30 strictly correlated electrons in a dome-shaped dot

In the continuous plane, 30 electrons have a density ρ ∝ (1 − r²/4)³ for r < 2. Pairs at distance d repel with w = 1/d. V is the least mean repulsion of any plan, a joint distribution of the 30 positions with density ρ.

Bounds on V are rounded outwards (lower ones down, upper ones up), and percentages come from the printed numbers unless stated otherwise.

A first bound uses only ∫r²ρ = 30·0.8 = 24. As Σ_{i<j} d² = 30Σ|r_i|² − |Σr_i|², the mean d² of the 435 pairs is at most (2/29)·24 ≈ 1.655, and since w is falling and convex in d², V is at least 435 times w at that d²: V ≥ 338.

Upper bounds. The mean number N(r) within r is 1, 2, … at r = 0.184, 0.262, 0.322, 0.375, 0.422, 0.466, 0.507, 0.546, 0.584, 0.621, 0.657, 0.692, 0.728, 0.763, 0.798, 0.833, 0.869, 0.905, 0.942, 0.980, 1.02, 1.06, 1.10, 1.15, 1.20, 1.26, 1.32, 1.40, 1.51. Cut ρ into 3000 thin annuli of equal weight, deal them into 100 equally likely configurations, optimize each one's angles and rotate it at random. Placing electrons at N(r) = t, 1 + t, 2 + t, … for 0 < t < 1 gives V ≤ 479.27, the zigzag t, 2 − t, 2 + t, 4 − t, 4 + t, … gives 479.15, and annealing the deal gives 478.74 (21 s).

Lower bounds. Suppose w ≥ g = u(r) + u(r′) + Σ_{l≤L} K_l(r, r′) cos lθ at all radii and mutual angles θ, where each kernel K_l is positive semidefinite. Summed over all pairs and self-pairs, its term is a sum of squared multipole moments, which average at least those of ρ (zero for l > 0). So V ≥ 29∫ρu + ½∬ρρK₀ − ½Σ∫ρK_l(r, r). A semidefinite program finds g in 22 radial splines, and interval arithmetic checks it everywhere, lowering it slightly where needed. Gaps to the best plan are relative to its repulsion:
L | unknowns | V ≥ | gap | time | g at r = r′ = 0.8
0 | 253 | 304.51 | 36% | 4 s | 0.625
1 | 506 | 397.51 | 17% | 9 s | 0.884 + 0.422 cos θ
2 | 759 | 436.98 | 8.7% | 9 s | 1.039 + 0.644 cos θ + 0.230 cos 2θ
3 | 1012 | 456.51 | 4.6% | 11 s | 1.145 + 0.798 cos θ + 0.356 cos 2θ + 0.136 cos 3θ
4 | 1265 | 466.77 | 2.5% | 13 s | 1.226 + 0.929 cos θ + 0.466 cos 2θ + 0.227 cos 3θ + 0.089 cos 4θ
6 | 1771 | 475.42 | 0.69% | 21 s | 1.333 + 1.106 cos θ + 0.619 cos 2θ + 0.356 cos 3θ + 0.197 cos 4θ + 0.098 cos 5θ + 0.036 cos 6θ
8 | 2277 | 477.85 | 0.19% | 28 s | 1.391 + 1.206 cos θ + 0.705 cos 2θ + 0.431 cos 3θ + 0.261 cos 4θ + 0.151 cos 5θ + 0.080 cos 6θ + 0.036 cos 7θ + 0.013 cos 8θ
12 | 3289 | 478.34 | 0.084% | 55 s | 1.420 + 1.258 cos θ + 0.752 cos 2θ + 0.473 cos 3θ + 0.298 cos 4θ + 0.182 cos 5θ + 0.107 cos 6θ + 0.058 cos 7θ + 0.029 cos 8θ + 0.012 cos 9θ + 0.004 cos 10θ + 0.001 cos 11θ
Terms of g under 0.0005 in size are left out.

So 478.34 ≤ V ≤ 478.74. What follows is uncertified. In the best plan, multipole fluctuations account for 3% of the unrounded gap (l = 1), 3% (l = 2), 3% (l = 3), 3% (l = 4), 2% (l = 5), 2% (l = 6) and 3% (l = 7). The rest is any other l, w − g on the plan's pairs, and discretization.

The bound's derivative approximates the Kantorovich potential v = δV/δρ; a trap −v would balance the repulsion. The last three columns are averages over the best plan, for an electron at r and for the count within r:
r | N(r) | ρ | v − v(1.7) | r² × outward force | distance to nearest neighbour | count's variance
0.082 | 0.20 | 9.5 | 27.6 | 0.02 | 0.33 | 0.2
0.14 | 0.58 | 9.4 | 27.4 | 0.11 | 0.33 | 0.2
0.36 | 3.70 | 8.7 | 25.2 | 1.78 | 0.34 | 0.2
0.51 | 7.07 | 7.8 | 22.8 | 4.75 | 0.35 | 0.5
0.63 | 10.25 | 7.0 | 20.4 | 8.32 | 0.37 | 0.6
0.74 | 13.35 | 6.1 | 18.0 | 12.39 | 0.38 | 0.4
0.85 | 16.48 | 5.3 | 15.5 | 16.79 | 0.41 | 1.1
0.97 | 19.74 | 4.3 | 12.7 | 21.78 | 0.43 | 0.9
1.1 | 22.90 | 3.2 | 9.75 | 26.46 | 0.48 | 0.8
1.3 | 26.66 | 1.8 | 5.74 | 30.50 | 0.55 | 0.5
1.6 | 29.50 | 0.45 | 1.18 | 32.11 | 0.74 | 0.2
1.7 | 29.82 | 0.20 | 0 | 32.36 | 0.76 | 0.1

How closely the rounded series for g follow w at r = r′ = 0.8 (rounded and not yet lowered, they can slightly exceed it):
θ | w | L = 1 | L = 2 | L = 4 | L = 12
15° | 4.788 | 1.292 | 1.860 | 2.732 | 3.775
30° | 2.415 | 1.249 | 1.712 | 2.219 | 2.410
45° | 1.633 | 1.182 | 1.494 | 1.633 | 1.626
60° | 1.250 | 1.095 | 1.246 | 1.186 | 1.250
75° | 1.027 | 0.993 | 1.006 | 0.947 | 1.026
90° | 0.884 | 0.884 | 0.809 | 0.849 | 0.884
105° | 0.788 | 0.775 | 0.673 | 0.787 | 0.788
120° | 0.722 | 0.673 | 0.602 | 0.711 | 0.721
150° | 0.647 | 0.519 | 0.596 | 0.610 | 0.645
180° | 0.625 | 0.462 | 0.625 | 0.625 | 0.626

Each program's dual is a relaxed pair distribution. In any plan 30 + 2⟨Σ_{i<j} cos lθ⟩ is a mean square, but these distributions need to keep it nonnegative only for l ≤ L:
l | L = 1 | L = 2 | L = 4 | L = 12 | plan
1 | 0.1 | 0.1 | 0.2 | 0.1 | 0.1
2 | −831 | 0.8 | 0.5 | 1.2 | 1.1
3 | 115 | −812 | 2.6 | 2.3 | 1.2
4 | 873 | 135 | 4 | 0.8 | 1.5
5 | −109 | 92 | −726 | 5 | 6
6 | −782 | 824 | 166 | 14 | 11